Bottom of the lowest band, from local energies, in a rectangular lattice with plane group p2mg

A particle in the infinite continuum has H = −∇² + V, where

V = 0.8 C₁ + C₂ − 0.6 C₃
C₁ = cos y
C₂ = sin x sin y
C₃ = cos 2x cos y

The coordinates are the phases bᵢ·r of the cell's reciprocal basis, so ∇² = ∂x² + 2∂y², with energies in units of ħ²b₁²/2m. Reciprocal vectors G = (h, j) have integer entries, and |G|² = h² + 2j². Bound the least energy E₀, which is measured from V's mean.

Bounds are rounded outwards (lower ones down, upper ones up). Percentages come from the printed numbers.

Term by term V ≥ −(0.8×1 + 1×1 + 0.6×1) = −2.4, and subdividing the cell proves V ≥ v = −1.73. To improve on E₀ ≥ −1.73, write H = (∇ + ∇S)†·(∇ + ∇S) + ε, with S real and periodic. Here ε = V + ∇²S − |∇S|² is the local energy of exp(−S). The first term is nonnegative and annihilates exp(−S), so min ε ≤ E₀ ≤ max ε (Barta).

Build S from C₁, C₂ and C₃. Each symmetrized wave C below has −∇²C = tC, so its coefficient in ∇Cᵢ·∇Cⱼ is that in CᵢCⱼ times (tᵢ + tⱼ − t)/2.

wave | t | size at most
C₁ | 2 | 1
C₂ | 3 | 1
C₃ | 6 | 1
C₄ = cos 2x | 4 | 1
C₅ = cos 2y | 8 | 1
C₆ = sin x sin 2y | 9 | 1
C₇ = cos 2x cos 2y | 12 | 1
C₈ = cos 4x | 16 | 1
C₉ = sin 3x sin 2y | 17 | 1
C₁₀ = cos 4x cos 2y | 24 | 1

C₁² = 1/2 + (1/2) C₅, so |∇C₁|² = 1 − C₅
C₁C₂ = (1/2) C₆, so ∇C₁·∇C₂ = −C₆
C₁C₃ = (1/2) C₄ + (1/2) C₇, so ∇C₁·∇C₃ = C₄ − C₇
C₂² = 1/4 − (1/4) C₄ − (1/4) C₅ + (1/4) C₇, so |∇C₂|² = 3/4 − (1/4) C₄ + (1/4) C₅ − (3/4) C₇
C₂C₃ = −(1/4) C₆ + (1/4) C₉, so ∇C₂·∇C₃ = −C₉
C₃² = 1/4 + (1/4) C₅ + (1/4) C₈ + (1/4) C₁₀, so |∇C₃|² = 3/2 + (1/2) C₅ − (1/2) C₈ − (3/2) C₁₀

For S = s₁C₁ + s₂C₂ + s₃C₃, ε has mean −s₁² − 0.75 s₂² − 1.5 s₃², and its terms include C₁ times 0.8 − 2 s₁, C₂ times 1 − 3 s₂ and C₃ times −0.6 − 6 s₃.

The coefficients 0.4, 1/3 and −0.1 would make ∇²S cancel V. Tuned for a term-by-term estimate, S = 0.33 C₁ + 0.33 C₂ − 0.1 C₃ gives
ε = −0.205575 + 0.14 C₁ + 0.01 C₂ + 0.093225 C₄ + 0.076675 C₅ + 0.2178 C₆ + 0.015675 C₇ + 0.005 C₈ − 0.066 C₉ + 0.015 C₁₀.
The waves add up to at most 0.6394 in size, so E₀ ≥ −0.845.

Tuned for the true minimum, S = 0.24 C₁ + 0.27 C₂ − 0.11 C₃ gives
ε = −0.130425 + 0.32 C₁ + 0.19 C₂ + 0.06 C₃ + 0.071025 C₄ + 0.033325 C₅ + 0.1296 C₆ + 0.001875 C₇ + 0.00605 C₈ − 0.0594 C₉ + 0.01815 C₁₀.
At (π/2, 3π/2), ε ≈ −0.435, and subdivision proves −0.465 ≤ ε ≤ 0.39 everywhere.

Since min ε is concave in S, it can be maximized numerically, and then proved by subdivision. The listed waves join S in order of their terms' sizes in the last ε above. The shortfall is measured from the upper end of −0.244700 ≤ E₀ ≤ −0.244699, which Ritz's method and a Schur complement give in 471 fully symmetric functions (the ground state is positive, so it has that symmetry).

waves in S | rounded coefficients of C₁, C₂, C₃ | E₀ ≥ | relative shortfall | time
C₁, C₂ and C₃ | 0.24, 0.27, −0.11 | −0.455 | 86% | 23 ms
+ C₄, C₆ | 0.33, 0.29, −0.094 | −0.370 | 51% | 58 ms
+ C₅, C₉, C₁₀ | 0.36, 0.32, −0.098 | −0.284 | 16% | 76 ms
+ C₇, C₈ | 0.36, 0.31, −0.097 | −0.284 | 16% (no gain) | 82 ms
+ 10 more from the previous row's ε | 0.38, 0.33, −0.096 | −0.2480 | 1.3% | 0.1 s
+ 20 more from the previous row's ε | 0.38, 0.33, −0.096 | −0.24486 | 0.066% | 0.6 s

Add one wave to C₁, C₂ and C₃ and optimize again, for six of the seven others. C₄ with a rounded coefficient of 0.030 gives E₀ ≥ −0.387 (removing 32% of the shortfall), C₆ with 0.016 gives −0.393 (29%), C₈ with −0.0032 gives −0.440 (7.1%), C₉ with −0.0051 gives −0.430 (12%) and C₁₀ with 0.0016 gives −0.449 (2.9%). C₅ removes little or nothing.

Second-order perturbation theory gives −0.8²×(1/2)/2 − 1²×(1/4)/3 − 0.6²×(1/4)/6 ≈ −0.2583, which is provably too low, by about 5.6% of |E₀|.